Weighted clusters for a Kitaev–Heisenberg-type model on the square-octagon lattice, K = (1, 1), J = 0.2

Spins 1/2 with Pauli matrices σ = (X, Y, Z) sit on the infinite square-octagon lattice (4.8²). Its 2D cell has four sites (A1 to A4), and A3(0,−1) is A3 shifted by (0,−1) cells. Each cell's six bonds form two symmetry classes:
class 1, K₁ = 1: x-bonds A1–A2, A3–A4; y-bonds A1–A4, A2–A3 (making squares)
class 2, K₂ = 1: z-bonds A1–A3(0,−1), A2–A4(1,0) (making dimers)
H = Σ K σᵞᵢσᵞⱼ + J Σ σᵢ·σⱼ counts each bond once, with J = 0.2. Here γ is the bond's own axis. Bound the ground-state energy per site, e.

Bounds are rounded outwards (lower ones down, upper ones up). Unless stated otherwise, gaps and percentages come from the printed numbers.

Let k₁, k₂ be the means of ⟨σᵞσᵞ⟩ over each class and c₁, c₂ those of ⟨σ·σ⟩ over each class. Then e = k₁ + 0.5 k₂ + 0.2 c₁ + 0.1 c₂. A symmetry that permutes the bonds' axes permutes X, Y and Z with them, by a rotation that includes time reversal if the permutation is odd. One bond is diagonal in Bell states, with levels −1.6, −0.8, 1.2, 1.2. Term by term, e ≥ −(3/2) × 1.6 = −2.4000.

Any state bounds e from above. These repeat a unit along the given cell vectors, perhaps with commuting or disjoint gates on top, so that interval arithmetic can evaluate them on the infinite lattice.
optimized unit | repeated by | e ≤
eight unentangled spins | (1,1) (1,−1) | −0.8 + 10⁻⁶
eight spins with 12 commuting gates exp(−iθSᶻSᶻ), one a bond, in local axes | (1,1) (1,−1) | −1.1212
one 16-site and one 8-site cluster | (2,0) (1,−3) | −1.1716
one 16-site and one 8-site cluster joined by six 4-site gates | (2,0) (1,−3) | −1.1920

For Anderson's cluster bound, spread one cell's total couplings, 4 for k₁, 2 for k₂, 0.8 for c₁ and 0.4 for c₂, over the matching terms in a cluster, to make an operator W. Averaged over its symmetry copies, ⟨W⟩ = 4e in the ground state, so e ≥ λ/4 for its lowest eigenvalue λ. The weights can be tuned, and other terms added with weights that cancel over equivalent places, since neither changes that average. These are six of 41 clusters tried with tuned weights, each the best trade-off of bound and simplicity in its size range, except III, picked as a weaker contrast:
I, A1 with its three neighbours: A1, A3(0,−1), A2, A4
II, A1 with its three neighbours and three further sites: A1, A3(0,−1), A2, A4, A3, A2(−1,0), A4(1,0)
III, an octagon: A1, A2, A4(1,0), A1(1,0), A3(1,−1), A4(1,−1), A2(0,−1), A3(0,−1)
IV, A1 with its three neighbours and five further sites: A1, A3(0,−1), A2, A4, A3, A2(−1,0), A4(1,0), A2(0,−1), A4(0,−1)
V, A1 with its three neighbours and seven further sites: A1, A3(0,−1), A2, A4, A3, A2(0,−1), A4(0,−1), A1(0,−1), A1(0,1), A2(−1,0), A4(1,0)
VI, A1 with its three neighbours and eight further sites: A1, A3(0,−1), A2, A4, A3, A2(0,−1), A4(0,−1), A1(0,−1), A1(0,1), A2(−1,0), A4(1,0), A3(0,−2)

The table has certified lower bounds on e, with the number of free weights in brackets. The gap is from a row's best bound to the best trial state's energy, relative to that energy's magnitude, 1.1920.
cluster | sites | bonds by class | equal weights | tuned weights | added pair terms | added four-site terms | gap | seconds
I | 4 | 2+1 | −1.3576 | none free | none free | none free | 14% | <0.1
II | 7 | 4+3 | −1.3404 | −1.3256 (4) | −1.3216 (19) | not run | 11% | 0.2
III | 8 | 4+4 | −1.6775 | none free | none free | none free | 41% | 0.3
IV | 9 | 6+3 | −1.3133 | −1.2801 (6) | −1.2603 (29) | not run | 5.7% | 1
V | 11 | 8+4 | −1.3851 | −1.2775 (10) | −1.2509 (53) | not run | 4.9% | 7
VI | 12 | 8+5 | −1.3276 | −1.2770 (12) | −1.2474 (68) | not run | 4.6% | 30
On VI, tuned weights close 37% of the gap from −1.3276 and added pair terms 22%. The 7 sites of II beat the 8 of III by 0.3559.

Number the sites of V from 1 to 11. Each row's terms share its weight evenly.
for | terms | equal weight | mean in a ground state of that W | tuned weight
k₁ | 1–3, 1–4 | 1 | −0.491 | 1.98
k₁ | 2–6, 2–7 | 1 | −0.632 | 0.9
k₁ | 3–5, 4–5 | 1 | −0.375 | 1.06
k₁ | 6–8, 7–8 | 1 | −0.701 | 0.06
k₂ | 1–2 | 0.5 | −0.398 | 1.15
k₂ | 3–11, 4–10 | 1 | −0.751 | 0.83
k₂ | 5–9 | 0.5 | −0.835 | 0.02
c₁ | 1–3, 1–4 | 0.2 | −1.438 | 0.46
c₁ | 2–6, 2–7 | 0.2 | −1.787 | 0.17
c₁ | 3–5, 4–5 | 0.2 | −1.063 | 0.18
c₁ | 6–8, 7–8 | 0.2 | −1.955 | −0.01
c₂ | 1–2 | 0.1 | −0.880 | 0.2
c₂ | 3–11, 4–10 | 0.2 | −2.022 | 0.16
c₂ | 5–9 | 0.1 | −2.332 | 0.04
Equal weights let k₁ be −0.701 on 6–8 but −0.375 on the equivalent 3–5. Tuning gives these two terms the weights 0.030 and 0.53, and both means become −0.560 in a mixture of the tuned W's lowest states. With these rounded weights, interval Cholesky factorization proves W ≥ −5.1117, so e ≥ −1.2780. The table's −1.2775 comes from a separate certificate, with the weights tuned to seven decimals.

That optimum still tells apart operators that the lattice makes equivalent. Added terms equalize the sets (a), (b) and (c) in turn, each the best of up to four tried, using five of the 43 further free weights.
set | added terms | mean just before its turn | weight
(a) | Z₂Z₁₁, Z₂Z₁₀ | −0.351 | 0.211
(a) | Z₉Z₁₀, Z₉Z₁₁ | −0.746 | −0.211
(b) | X₁X₅, Y₁Y₅ | 0.310 | −0.09
(b) | X₂X₈, Y₂Y₈ | 0.324 | −0.184
(b) | X₃X₄, Y₃Y₄ | 0.333 | 0.036
(b) | X₆X₇, Y₆Y₇ | 0.393 | 0.238
(c) | Z₂Z₉ | 0.241 | −0.051
(c) | Z₁₀Z₁₁ | 0.584 | 0.051
The 14 earlier weights are now 1.659, 0.993, 1.191, 0.157, 0.784, 0.789, 0.427, 0.369, 0.205, 0.252, −0.026, 0.274, 0.126, 0. With this rounding, W ≥ −5.0411, so e ≥ −1.2603, a gain of 0.0177. With unrounded weights, the three steps bring 71%, 15% and 14% of the gain. The table's −1.2509 comes from a separate certificate, with all 53 free weights tuned to seven decimals.

The best lower bound is the table's entry for VI with added pair terms, whose certificate isn't printed. So −1.2474 ≤ e ≤ −1.1920, which is 0.3920 to 0.4474 below the unentangled state's −0.8. Diagonalizing 16 sites with periods (2,0) (0,2) gives an uncertified −1.2345.
uncertified mean | optimum of cluster VI | best trial state | difference × coefficient in e
k₁ | −0.5581 | −0.5322 | 0.0259
k₂ | −0.4888 | −0.4677 | 0.0106
c₁ | −1.6154 | −1.7118 | −0.0193
c₂ | −1.2179 | −0.8366 | 0.0381
The last column adds up to 0.0553, which differs from cluster VI's gap of 0.0554 owing to rounding.

Retuning cluster V, without added terms, at other values of J gives these bounds, beside its uncertified means:
J | e ≥ | k₁ | k₂ | c₁ | c₂
−0.4 | −1.0926 | −0.54 | −0.50 | 0.53 | 0.45
−0.2 | −0.9498 | −0.56 | −0.52 | 0.52 | 0.29
0 | −0.8334 | −0.58 | −0.51 | −0.60 | −0.50
0.4 | −1.7366 | −0.55 | −0.52 | −1.63 | −1.36
0.6 | −2.1996 | −0.55 | −0.51 | −1.62 | −1.40
1 | −3.1297 | −0.55 | −0.51 | −1.62 | −1.42
Used as a trial state at another J, the original ground state has energy e + (c₁ + 0.5 c₂)(J − 0.2), which can't be below that row's bound. Since e ≤ −1.1920, J = 1 gives c₁ + 0.5 c₂ ≥ (−3.1297 + 1.1920)/0.8 ≥ −2.423 and J = 0 gives c₁ + 0.5 c₂ ≤ (−0.8334 + 1.1920)/(−0.2) ≤ −1.793.